Weighted Anderson clusters for a spin-½ Heisenberg strip with five sites, two squares and three hexagons per cell

Each cell n ∈ ℤ has spins aₙ, bₙ, cₙ, dₙ and fₙ of length ½ (ħ = 1), and

H = Σₙ [2 (aₙ·bₙ + bₙ·cₙ + cₙ·aₙ₊₁) + aₙ·dₙ + fₙ·cₙ₊₁ + bₙ·fₙ + dₙ·bₙ₊₁ + dₙ·fₙ].

Bound the ground-state energy per cell, e, by sharing each coupling among its copies in a finite cluster, equally and then optimally.

Gaps and percentage ranges come from the printed, rounded bounds, and the ranges are rounded outwards (lower ends down, upper ends up).

If the translates of K add up to H, then e is at least K's lowest level. All bounds are verified and rounded outwards. On the consecutive sites a₁, b₁, c₁, d₁, f₁, a₂, b₂, c₂ (written a₁…c₂), equal shares give

K = a₁·b₁ + a₂·b₂ + b₁·c₁ + b₂·c₂ + a₁·d₁ + f₁·c₂ + b₁·f₁ + d₁·b₂ + 2 c₁·a₂ + d₁·f₁.

The sectors of K begin at −4.8283 for total spin 0 (14 multiplets), −4.053 for 1 (28), −2.529 for 2 (20), −0.116 for 3 (7) and 2.75 for 4 (1). So e ≥ −4.829.

The lowest multiplet has ⟨a₁·b₁⟩ = −0.52 and ⟨a₂·b₂⟩ = −0.22; ⟨b₁·c₁⟩ = −0.22 and ⟨b₂·c₂⟩ = −0.52. To first order, moving part of a positive coupling to a copy with a higher mean raises the level. Optimizing and rounding gives

K = 0.6 a₁·b₁ + 1.4 a₂·b₂ + 1.4 b₁·c₁ + 0.6 b₂·c₂ + a₁·d₁ + f₁·c₂ + b₁·f₁ + d₁·b₂ + 2 c₁·a₂ + d₁·f₁.

The sectors of K begin at −4.709 for total spin 0, −4.114 for 1, −2.738 for 2, −0.347 for 3 and 2.75 for 4. So e ≥ −4.709.

Matrix-product states of bond dimension χ give e ≤ −3.516 (χ = 2), −3.886 (χ = 4), −4.017 (χ = 8), −4.043 (χ = 16), −4.050 (χ = 32) and −4.051 (χ = 48). For 11 of the 29 clusters tried, picked by their results, the table has the lower bound with equal shares, that level's total spin, and the bound with optimized shares. A gap is the distance to −4.051 as a fraction of |e| ≈ 4.051.

cluster | spins | states | equal shares | total spin | gap | optimized | gap | time
b₁…d₂ | 8 | 256 | −4.554 | 0 | 12% | −4.549 | 12% | 0.04 s
a₁…d₂ | 9 | 512 | −4.674 | ½ | 15% | −4.460 | 10% | 0.1 s
b₁…f₂ | 9 | 512 | −4.469 | ½ | 10% | −4.412 | 8.9% | 0.08 s
c₁…a₃ | 9 | 512 | −4.304 | ½ | 6.2% | −4.304 | 6.2% | 0.03 s
d₁…b₃ | 9 | 512 | −4.469 | ½ | 10% | −4.412 | 8.9% | 0.08 s
f₁…c₃ | 9 | 512 | −4.674 | ½ | 15% | −4.460 | 10% | 0.08 s
b₁…a₃ | 10 | 1024 | −4.553 | 0 | 12% | −4.301 | 6.2% | 0.1 s
a₁…a₃ | 11 | 2048 | −4.409 | ½ | 8.8% | −4.235 | 4.5% | 0.2 s
c₁…d₃ | 12 | 4096 | −4.423 | 0 | 9.2% | −4.222 | 4.2% | 0.3 s
b₁…d₃ | 13 | 8192 | −4.321 | ½ | 6.7% | −4.183 | 3.3% | 0.6 s
c₁…a₄ | 14 | 16384 | −4.281 | 0 | 5.7% | −4.172 | 3.0% | 2 s

So −4.172 ≤ e ≤ −4.051. The lower bound comes from the row c₁…a₄, whose shares are listed below. Optimized, a₁…a₃ already beats the −4.281 of 14 spins with equal shares. On a₁…a₃ optimizing gains 0.174. With the rest kept equal, reweighting aₙ·bₙ, bₙ·cₙ and cₙ·aₙ₊₁ alone recovers 51% of the unrounded gain; aₙ·dₙ, bₙ·fₙ and dₙ·fₙ alone, 39% (separate gains need not add up).

On c₁…a₄, the rounded shares below, listed from left to right, prove e ≥ −4.172. At the optimum, some state of the lowest level gives all copies of a term one mean. The means are uncertified.

term | copies' means at equal shares | new shares | common mean at the optimum | trial state
aₙ·bₙ | −0.33, −0.44 | 0.78, 1.22 | −0.390 | −0.393
bₙ·cₙ | −0.44, −0.33 | 1.22, 0.78 | −0.390 | −0.393
aₙ·dₙ | −0.29, −0.38 | 0.46, 0.54 | −0.323 | −0.296
fₙ·cₙ₊₁ | −0.38, −0.29 | 0.54, 0.46 | −0.323 | −0.296
bₙ·fₙ | −0.28, −0.33 | 0.64, 0.36 | −0.296 | −0.278
dₙ·bₙ₊₁ | −0.33, −0.28 | 0.36, 0.64 | −0.296 | −0.278
cₙ·aₙ₊₁ | −0.56, −0.27, −0.56 | 0.27, 1.45, 0.28 | −0.434 | −0.413
dₙ·fₙ | −0.56, −0.49, −0.56 | 0.13, 0.74, 0.13 | −0.505 | −0.503

The classical energy is −2.75, so fluctuations deepen it by 47.3 to 51.8%. Linear spin-wave theory gives −3.9246, above [−4.172, −4.051].

With coupling J on aₙ·dₙ, fₙ·cₙ₊₁, bₙ·fₙ, dₙ·bₙ₊₁ and dₙ·fₙ, the cluster a₁…c₂ has these rounded best shares. The upper bounds use χ ≤ 16.

J | equal-share bound | shares of aₙ·bₙ | bₙ·cₙ | e ≥ | e ≤
0.25 | −3.441 | 0.5, 1.5 | 1.5, 0.5 | −3.215 | −2.927
0.5 | −3.861 | 0.5, 1.5 | 1.5, 0.5 | −3.706 | −3.266
1.5 | −5.853 | 0.5, 1.5 | 1.5, 0.5 | −5.758 | −4.894
2 | −6.898 | 0.5, 1.5 | 1.5, 0.5 | −6.805 | −5.790